Temple and Schur bounds for Fe₅ as a trigonal bipyramid without equatorial bonds

All 5 sites are Fe³⁺ (s = 5/2). H = Σ J Sᵢ·Sⱼ over 6 bonds (model values, cm⁻¹):
J = 12 on 3–5
J = 10 on 1–4, 1–5, 2–4, 2–5, 3–4
Bound E(S), the lowest energy of total spin S, and find the ground state's spin.

Bounds are rounded outwards (lower ones down, upper ones up), and the squared elements w and the terms of Schur's sum are rounded up. Errors and differences come from the printed numbers.

With S(…) summing spins, H is H₀ = 10 S(1,2,3)·S(4,5) plus V = 2 S₃·S₅. If S(1,3), S(1,2,3) and S(4,5) have spins a, b and c, H₀ has Kambe's levels ε = −5 b(b+1) − 5 c(c+1) + 5 S(S+1). Also 2 S₃·S₅ ≥ −2×(5/2)×(5/2 + 1) = −17.5.

By Weyl, a sector's nth level is at least its nth ε − 17.5; ρ is this bound for n = 2. Its first Kambe state has ⟨H⟩ = η ≥ E, where each bond of V adds J × projection factors × the dot product of the groups it joins. V's squared elements w to other states follow from 6j symbols, and only nonzero ones are listed. Temple gives E ≥ η − Σw/(ρ − η) if η < ρ. The Schur complement gives E ≥ L if L < ρ and Σ w/(ε − 17.5 − L) ≤ η − L.

S = 5/2, 111 multiplets: (a, b, c) = (5, 15/2, 5) at ε = −425, (4, 13/2, 5) at −350, (5, 13/2, 5) at −350, (4, 13/2, 4) at −300, …
  η = −425 + 2×(1/3)×(1/2)×(−85/2) = −2635/6, between −439.16667 and −439.16666, and ρ = −367.5.
  To (4, 13/2, 5) at −350: w = 2²×25/42 < 2.381
  To (5, 13/2, 5) at −350: w = 2²×25/126 < 0.79366
  To (4, 13/2, 4) at −300: w = 2²×25/14 < 7.1429
  To (5, 13/2, 4) at −300: w = 2²×25/42 < 2.381
  Temple: E ≥ −439.16667 − 12.69856/71.66666 ≥ −439.344.
  Schur: L = −439.29 works, as 2.381/71.79 + 0.79366/71.79 + 7.1429/121.79 + 2.381/121.79 ≤ 0.03317 + 0.01106 + 0.05865 + 0.01956 = 0.12244 ≤ 0.12333.

S = 7/2, 120 multiplets: (a, b, c) = (5, 15/2, 5) at ε = −390, (5, 15/2, 4) at −340, (4, 13/2, 5) at −315, (5, 13/2, 5) at −315, …
  η = −390 + 2×(1/3)×(1/2)×(−39) = −403, and ρ = −357.5.
  To (5, 15/2, 4) at −340: w = 2²×119/144 < 3.306
  To (4, 13/2, 5) at −315: w = 2²×153/112 < 5.465
  To (5, 13/2, 5) at −315: w = 2²×51/112 < 1.822
  To (4, 13/2, 4) at −265: w = 2²×34/21 < 6.477
  To (5, 13/2, 4) at −265: w = 2²×34/63 < 2.159
  Temple: E ≥ −403 − 19.229/45.5 ≥ −403.423.
  Schur: L = −403.247 works, as 3.306/45.747 + 5.465/70.747 + 1.822/70.747 + 6.477/120.747 + 2.159/120.747 ≤ 0.0723 + 0.0773 + 0.0258 + 0.0537 + 0.0179 = 0.247 ≤ 0.247.

Diagonalization certifies −439.278372 ≤ E(5/2) ≤ −439.278371. Errors from that upper end, relative to η − E ≈ −439.16666 + 439.278371 = 0.111711, with Schur and Ritz keeping the lowest Kambe states exactly:
  Weyl: ≥ −442.5 (2884%)
  Temple: ≥ −439.344 (59%)
  1 state: ≥ −439.29 (10%), ≤ −439.16666 (100%)
  3 states: ≥ −439.2836 (4.7%), ≤ −439.206 (65%)
  5 states: ≥ −439.278387 (0.014%), ≤ −439.27817 (0.18%)
Second-order perturbation theory, −439.16666 − 2.381/75 − 0.79366/75 − 7.1429/125 − 2.381/125 ≈ −439.2852, is too low by 6.1% of η − E.

For other spins Weyl gives E(3/2) ≥ −392.5 from (4, 13/2, 5), E(9/2) ≥ −362.5 from (5, 15/2, 5), E(1/2) ≥ −342.5 from (3, 11/2, 5), and no less for the rest. So S = 5/2 is lowest, by between −403.247 + 439.278371 = 36.031371 and −403 + 439.278372 = 36.278372 cm⁻¹.